What an optimal P, Q and G certificate looks like: CuB at 4.25 Å (singlet), in aug-cc-pVDZ

CuB, with its nuclei 4.25 Å apart along z. We keep 14 electrons in 72 localized RHF/aug-cc-pVDZ orbitals, and freeze 20 core electrons. Filled in Hartree–Fock: 1 = dxy(Cu), 2 = dx²−y²(Cu), 3 = dyz(Cu), 4 = dxz(Cu), 5 = dz²(Cu), 6 = σ(Cu–B), 7 = s(B). Empty: 8 = σ*(Cu–B), 9 = px(B), 10 = py(B). Outer (empty, and beyond the valence shells): 11–54 = s, s′, s′′, px, py, pz, px′, py′, pz′, px′′, py′′, pz′′, px′′′, py′′′, pz′′′, dxy, dyz, dz², dxz, dx²−y², dxy′, dyz′, dz²′, dxz′, dx²−y²′, dxy′′, dyz′′, dz²′′, dxz′′, dx²−y²′′, f−3, f−2, f−1, f+0, f+1, f+2, f+3, f−3′, f−2′, f−1′, f+0′, f+1′, f+2′, f+3′ on Cu; 55–72 = s, s′, px, py, pz, px′, py′, pz′, dxy, dyz, dz², dxz, dx²−y², dxy′, dyz′, dz²′, dxz′, dx²−y²′ on B.

H is the Hamiltonian in these orbitals, defined by its integrals rounded to doubles, and E₀ is its lowest singlet energy, in this finite basis and not the continuum. Energies are in millihartree, measured from the Hartree–Fock energy, rounded to −1663.41830 hartree. Hartree–Fock means the solution that our iterations reach, which need not be the lowest. Bounds are proved, rounding errors included, and other numbers are only computed. The bounds are rounded outwards, and the windows between them come from the printed numbers. A solve can stop short of its optimum, usually by under 0.1 millihartree, so two solves of the same program can differ slightly.

A lower bound L comes from a semidefinite program that writes H − L as a sum of squares, plus terms that vanish at this electron number and spin. The P, Q and G conditions supply the squares O†O in which O is a sum of terms a_p a_q (P), of terms a†_p a†_q (Q), or of terms a†_p a_q and a constant (G).

An upper bound comes from a trial state, for which we try two or more choices of orbitals and starting point, suggested by a rough solve of a larger program that also has squares of cubic operators, and keep the most promising. Apart from the bound, we compute the state's second-order perturbation correction, from a random sample of its terms if there are too many to sum.

A selected-CI trial state of about 1 million determinants in localized orbitals gives E₀ ≤ −540.8, and second-order perturbation theory would lower its energy by 9.8. P, Q and G give E₀ ≥ −626.5, so the window between the bounds is 85.7 wide.

Each condition splits into blocks by the spin of O. Singlet P has the terms b(p,q) = (a_p↑ a_q↓ + a_q↑ a_p↓)/√2 and b(p,p) = a_p↑ a_p↓, and singlet Q has their adjoints. Singlet G has e(p,q) = (a†_p↑ a_q↑ + a†_p↓ a_q↓)/√2. For a triplet block we show one spin component, which carries the weight of all three. Every term of G has its Hartree–Fock mean subtracted. A block's weight is the sum of its squared coefficients, its rank counts its orthogonal squares that weigh over 1 millihartree, and its slack is the mean of its squares in the trial state. The slacks add up to the window, apart from rounding. A spin multiplet of squares counts once in the rank, and in full in the weight.
block | rank | weight | slack
singlet P | 2036 | 160000 | 16.16
triplet P | 1938 | 450000 | 15.14
singlet Q | 17 | 1700 | 4.60
triplet Q | 3 | 710 | 0.33
singlet G | 397 | 110000 | 36.56
triplet G | 345 | 75000 | 12.79

Let Z be a block's Gram matrix, so that its squares sum to Σ Z_AB A†B over its terms A and B. A term's weight is Z_AA. Completing the square on A splits off Z_AA O†O, with O = Σ_B (Z_AB/Z_AA) B. The bound is tight only if O nearly annihilates the ground state. If Hartree–Fock dominates that state, O is built mostly of terms that annihilate Hartree–Fock, and uses the other terms X to cancel what correlation leaves. If X is nearly orthogonal to the rest of those, its best coefficient is about −Σ_B c_B ⟨X†B⟩/⟨X†X⟩, where the c_B are the coefficients of the terms that annihilate Hartree–Fock. Below, means are in the trial state, in thousandths.

Singlet P. Here are some of its heaviest terms.
term | orbitals | weight
b(68,7) | outer dxy′(B) and s(B) | 240
b(72,7) | outer dx²−y²′(B) and s(B) | 240
b(59,55) | outer pz(B) and outer s(B) | 230
b(63,7) | outer dxy(B) and s(B) | 220
b(57,55) | outer px(B) and outer s(B) | 210
b(48,48) | outer f−3′(Cu) | 210
b(65,7) | outer dz²(B) and s(B) | 210
b(50,50) | outer f−1′(Cu) | 200

Complete the square on b(68,7). Its largest terms are these.
term B | orbitals | coefficient | ⟨B†B⟩
b(68,7) | outer dxy′(B) and s(B) | 1.00 | under 0.001
b(63,7) | outer dxy(B) and s(B) | −0.62 | under 0.001
b(65,63) | outer dz²(B) and outer dxy(B) | 0.16 | under 0.001
b(70,63) | outer dz²′(B) and outer dxy(B) | −0.10 | under 0.001
b(68,55) | outer dxy′(B) and outer s(B) | 0.08 | 0
With only the terms that annihilate Hartree–Fock, ⟨O†O⟩ would be 0.00. With all its terms it is 0.00.

Complete the square on b(59,55). The largest term of O that doesn't annihilate Hartree–Fock is X = b(7,6), for s(B) and σ(Cu–B), with ⟨X†X⟩ = 609. The largest that do are these.
term B | orbitals | coefficient | ⟨B†B⟩ | ⟨X†B⟩
b(59,55) | outer pz(B) and outer s(B) | 1.00 | 1.7 | 24
b(70,59) | outer dz²′(B) and outer pz(B) | 0.24 | 0.011 | 2
b(65,8) | outer dz²(B) and σ*(Cu–B) | 0.23 | 4.9 | 53
b(64,10) | outer dyz(B) and py(B) | 0.23 | 4.2 | 40
b(66,9) | outer dxz(B) and px(B) | 0.23 | 4.2 | 40
b(65,6) | outer dz²(B) and σ(Cu–B) | −0.21 | 5.0 | −6
b(71,57) | outer dxz′(B) and outer px(B) | 0.20 | 0.012 | 2
These suggest −(1.00·24 + 0.24·2 + 0.23·53 + 0.23·40 + 0.23·40 + 0.21·6 + 0.20·2)/609 = −0.093 for the coefficient of X, and the certificate has −0.123.
With only the terms that annihilate Hartree–Fock, ⟨O†O⟩ would be 5.3. With all its terms it is 1.9.

Triplet P. Here are some of its heaviest terms.
term | orbitals | weight
a41↑ a1↑ | outer f−3(Cu) and dxy(Cu) | 2900
a43↑ a3↑ | outer f−1(Cu) and dyz(Cu) | 2900
a44↑ a5↑ | outer f+0(Cu) and dz²(Cu) | 2800
a43↑ a5↑ | outer f−1(Cu) and dz²(Cu) | 2500
a44↑ a4↑ | outer f+0(Cu) and dxz(Cu) | 2200
a42↑ a1↑ | outer f−2(Cu) and dxy(Cu) | 1900
a46↑ a1↑ | outer f+2(Cu) and dxy(Cu) | 1700
a46↑ a5↑ | outer f+2(Cu) and dz²(Cu) | 1700

Complete the square on a41↑ a1↑. Its largest terms are these.
term B | orbitals | coefficient | ⟨B†B⟩
a41↑ a1↑ | outer f−3(Cu) and dxy(Cu) | 1.00 | 0.71
a47↑ a2↑ | outer f+3(Cu) and dx²−y²(Cu) | −0.93 | 0.71
a48↑ a1↑ | outer f−3′(Cu) and dxy(Cu) | −0.42 | 0.17
a54↑ a2↑ | outer f+3′(Cu) and dx²−y²(Cu) | 0.41 | 0.17
a45↑ a5↑ | outer f+1(Cu) and dz²(Cu) | 0.09 | 0.88
a41↑ a26↑ | outer f−3(Cu) and outer dxy(Cu) | 0.05 | 0.0057
a47↑ a30↑ | outer f+3(Cu) and outer dx²−y²(Cu) | −0.05 | 0.0057
With only the terms that annihilate Hartree–Fock, ⟨O†O⟩ would be 0.08. With all its terms it is 0.08.

Complete the square on a43↑ a5↑. Its largest terms are these.
term B | orbitals | coefficient | ⟨B†B⟩
a43↑ a5↑ | outer f−1(Cu) and dz²(Cu) | 1.00 | 0.88
a44↑ a3↑ | outer f+0(Cu) and dyz(Cu) | 0.90 | 1.2
a50↑ a5↑ | outer f−1′(Cu) and dz²(Cu) | −0.42 | 0.20
a51↑ a3↑ | outer f+0′(Cu) and dyz(Cu) | −0.39 | 0.26
a46↑ a3↑ | outer f+2(Cu) and dyz(Cu) | 0.33 | 1.0
a42↑ a4↑ | outer f−2(Cu) and dxz(Cu) | −0.33 | 1.0
With only the terms that annihilate Hartree–Fock, ⟨O†O⟩ would be 0.10. With all its terms it is 0.10.

Singlet Q. Here are some of its heaviest terms.
term | orbitals | weight
b(7,7)† | s(B) | 160
b(5,5)† | dz²(Cu) | 120
b(2,1)† | dx²−y²(Cu) and dxy(Cu) | 96
b(5,3)† | dz²(Cu) and dyz(Cu) | 92
b(4,3)† | dxz(Cu) and dyz(Cu) | 82
b(5,2)† | dz²(Cu) and dx²−y²(Cu) | 78
b(8,6)† | σ*(Cu–B) and σ(Cu–B) | 13

Complete the square on b(7,7)†. The largest term of O that doesn't annihilate Hartree–Fock is X = b(9,9)†, for px(B), with ⟨X†X⟩ = 972. The largest that do are these.
term B | orbitals | coefficient | ⟨B†B⟩ | ⟨X†B⟩
b(7,7)† | s(B) | 1.00 | 48.8 | −142
b(8,6)† | σ*(Cu–B) and σ(Cu–B) | −0.14 | 36.0 | 0
b(6,6)† | σ(Cu–B) | 0.09 | 331.1 | −5
b(7,6)† | s(B) and σ(Cu–B) | 0.07 | 35.1 | −9
b(8,7)† | σ*(Cu–B) and s(B) | −0.05 | 46.1 | 6
These suggest −(−1.00·142 − 0.09·5 − 0.07·9 − 0.05·6)/972 = 0.148 for the coefficient of X, and the certificate has 0.184.
With only the terms that annihilate Hartree–Fock, ⟨O†O⟩ would be 54.8. With all its terms it is 9.5.

Triplet Q. Here are some of its heaviest terms.
term | orbitals | weight
a†2↑ a†1↑ | dx²−y²(Cu) and dxy(Cu) | 190
a†5↑ a†3↑ | dz²(Cu) and dyz(Cu) | 140
a†4↑ a†2↑ | dxz(Cu) and dx²−y²(Cu) | 47

Complete the square on a†2↑ a†1↑. The largest term of O that doesn't annihilate Hartree–Fock is X = a†30↑ a†26↑, for outer dx²−y²(Cu) and outer dxy(Cu), with ⟨X†X⟩ = 984. The largest that do are these.
term B | orbitals | coefficient | ⟨B†B⟩ | ⟨X†B⟩
a†2↑ a†1↑ | dx²−y²(Cu) and dxy(Cu) | 1.00 | 1.7 | −29
a†4↑ a†3↑ | dxz(Cu) and dyz(Cu) | 0.50 | 1.1 | −3
a†30↑ a†1↑ | outer dx²−y²(Cu) and dxy(Cu) | −0.04 | 13.3 | −11
a†26↑ a†2↑ | outer dxy(Cu) and dx²−y²(Cu) | 0.04 | 13.3 | 11
These suggest −(−1.00·29 − 0.50·3 + 0.04·11 + 0.04·11)/984 = 0.030 for the coefficient of X, and the certificate has 0.034.
With only the terms that annihilate Hartree–Fock, ⟨O†O⟩ would be 2.2. With all its terms it is 0.58.

Singlet G. Here are some of its heaviest terms.
term | orbitals | weight
e(1,47) | outer f+3(Cu) → dxy(Cu) | 1600
e(5,44) | outer f+0(Cu) → dz²(Cu) | 1600
e(5,43) | outer f−1(Cu) → dz²(Cu) | 1400
e(4,44) | outer f+0(Cu) → dxz(Cu) | 1100
e(1,42) | outer f−2(Cu) → dxy(Cu) | 1100
e(5,33) | outer dz²′(Cu) → dz²(Cu) | 870
e(2,35) | outer dx²−y²′(Cu) → dx²−y²(Cu) | 860
e(1,26) | outer dxy(Cu) → dxy(Cu) | 840

Complete the square on e(1,47). The largest term of O that doesn't annihilate Hartree–Fock is X = e(41,2), for dx²−y²(Cu) → outer f−3(Cu), with ⟨X†X⟩ = 986. The largest that do are these.
term B | orbitals | coefficient | ⟨B†B⟩ | ⟨X†B⟩
e(1,47) | outer f+3(Cu) → dxy(Cu) | 1.00 | 1.7 | 25
e(2,41) | outer f−3(Cu) → dx²−y²(Cu) | −1.00 | 1.7 | −11
e(4,42) | outer f−2(Cu) → dxz(Cu) | −0.52 | 1.2 | −13
e(3,46) | outer f+2(Cu) → dyz(Cu) | 0.52 | 1.2 | 13
e(2,48) | outer f−3′(Cu) → dx²−y²(Cu) | 0.41 | 0.29 | 0
e(1,54) | outer f+3′(Cu) → dxy(Cu) | −0.40 | 0.29 | 0
e(5,43) | outer f−1(Cu) → dz²(Cu) | −0.36 | 1.4 | −14
e(4,49) | outer f−2′(Cu) → dxz(Cu) | 0.21 | 0.19 | 0
These suggest −(1.00·25 + 1.00·11 + 0.52·13 + 0.52·13 + 0.36·14)/986 = −0.055 for the coefficient of X, and the certificate has −0.064.
With only the terms that annihilate Hartree–Fock, ⟨O†O⟩ would be 16.5. With all its terms it is 0.65.

Complete the square on e(4,44). The largest term of O that doesn't annihilate Hartree–Fock is X = e(47,2), for dx²−y²(Cu) → outer f+3(Cu), with ⟨X†X⟩ = 986. The largest that do are these.
term B | orbitals | coefficient | ⟨B†B⟩ | ⟨X†B⟩
e(4,44) | outer f+0(Cu) → dxz(Cu) | 1.00 | 0.75 | 11
e(5,45) | outer f+1(Cu) → dz²(Cu) | −0.92 | 1.4 | −14
e(2,45) | outer f+1(Cu) → dx²−y²(Cu) | 0.54 | 0.20 | 3
e(1,43) | outer f−1(Cu) → dxy(Cu) | 0.54 | 0.20 | 3
e(4,46) | outer f+2(Cu) → dxz(Cu) | −0.45 | 1.2 | −13
e(3,42) | outer f−2(Cu) → dyz(Cu) | −0.45 | 1.2 | −13
e(4,51) | outer f+0′(Cu) → dxz(Cu) | −0.41 | 0.12 | 0
e(5,52) | outer f+1′(Cu) → dz²(Cu) | 0.39 | 0.23 | 0
These suggest −(1.00·11 + 0.92·14 + 0.54·3 + 0.54·3 + 0.45·13 + 0.45·13)/986 = −0.039 for the coefficient of X, and the certificate has −0.053.
With only the terms that annihilate Hartree–Fock, ⟨O†O⟩ would be 13.1. With all its terms it is 0.57.

Triplet G. Here are some of its heaviest terms.
term | orbitals | weight
a†1↓ a41↑ | outer f−3(Cu) → dxy(Cu) | 1300
a†3↓ a43↑ | outer f−1(Cu) → dyz(Cu) | 1300
a†5↓ a44↑ | outer f+0(Cu) → dz²(Cu) | 1200
a†5↓ a43↑ | outer f−1(Cu) → dz²(Cu) | 1100
a†3↓ a44↑ | outer f+0(Cu) → dyz(Cu) | 960
a†1↓ a42↑ | outer f−2(Cu) → dxy(Cu) | 820
a†4↓ a46↑ | outer f+2(Cu) → dxz(Cu) | 820
a†1↓ a46↑ | outer f+2(Cu) → dxy(Cu) | 740

Complete the square on a†1↓ a41↑. The largest term of O that doesn't annihilate Hartree–Fock is X = a†44↓ a4↑, for dxz(Cu) → outer f+0(Cu), with ⟨X†X⟩ = 984. The largest that do are these.
term B | orbitals | coefficient | ⟨B†B⟩ | ⟨X†B⟩
a†1↓ a41↑ | outer f−3(Cu) → dxy(Cu) | 1.00 | 0.25 | −2
a†2↓ a47↑ | outer f+3(Cu) → dx²−y²(Cu) | 1.00 | 0.25 | −2
a†4↓ a46↑ | outer f+2(Cu) → dxz(Cu) | 0.49 | 0.21 | −5
a†3↓ a42↑ | outer f−2(Cu) → dyz(Cu) | 0.49 | 0.21 | −5
a†2↓ a54↑ | outer f+3′(Cu) → dx²−y²(Cu) | −0.44 | 0.053 | 0
a†1↓ a48↑ | outer f−3′(Cu) → dxy(Cu) | −0.44 | 0.053 | 0
a†5↓ a45↑ | outer f+1(Cu) → dz²(Cu) | 0.28 | 0.23 | 10
a†3↓ a49↑ | outer f−2′(Cu) → dyz(Cu) | −0.22 | 0.045 | 0
These suggest −(−1.00·2 − 1.00·2 − 0.49·5 − 0.49·5 + 0.28·10)/984 = 0.006 for the coefficient of X, and the certificate has 0.011.
With only the terms that annihilate Hartree–Fock, ⟨O†O⟩ would be 0.22. With all its terms it is 0.28.

Complete the square on a†3↓ a43↑. The largest term of O that doesn't annihilate Hartree–Fock is X = a†44↓ a5↑, for dz²(Cu) → outer f+0(Cu), with ⟨X†X⟩ = 984. The largest that do are these.
term B | orbitals | coefficient | ⟨B†B⟩ | ⟨X†B⟩
a†3↓ a43↑ | outer f−1(Cu) → dyz(Cu) | 1.00 | 0.25 | −4
a†5↓ a44↑ | outer f+0(Cu) → dz²(Cu) | 0.83 | 0.26 | 14
a†1↓ a42↑ | outer f−2(Cu) → dxy(Cu) | 0.52 | 0.21 | 1
a†2↓ a46↑ | outer f+2(Cu) → dx²−y²(Cu) | 0.52 | 0.21 | 1
a†4↓ a45↑ | outer f+1(Cu) → dxz(Cu) | 0.50 | 0.25 | −4
a†3↓ a50↑ | outer f−1′(Cu) → dyz(Cu) | −0.43 | 0.056 | 0
These suggest −(−1.00·4 + 0.83·14 + 0.52·1 + 0.52·1 − 0.50·4)/984 = −0.007 for the coefficient of X, and the certificate has −0.014.
With only the terms that annihilate Hartree–Fock, ⟨O†O⟩ would be 0.24. With all its terms it is 0.31.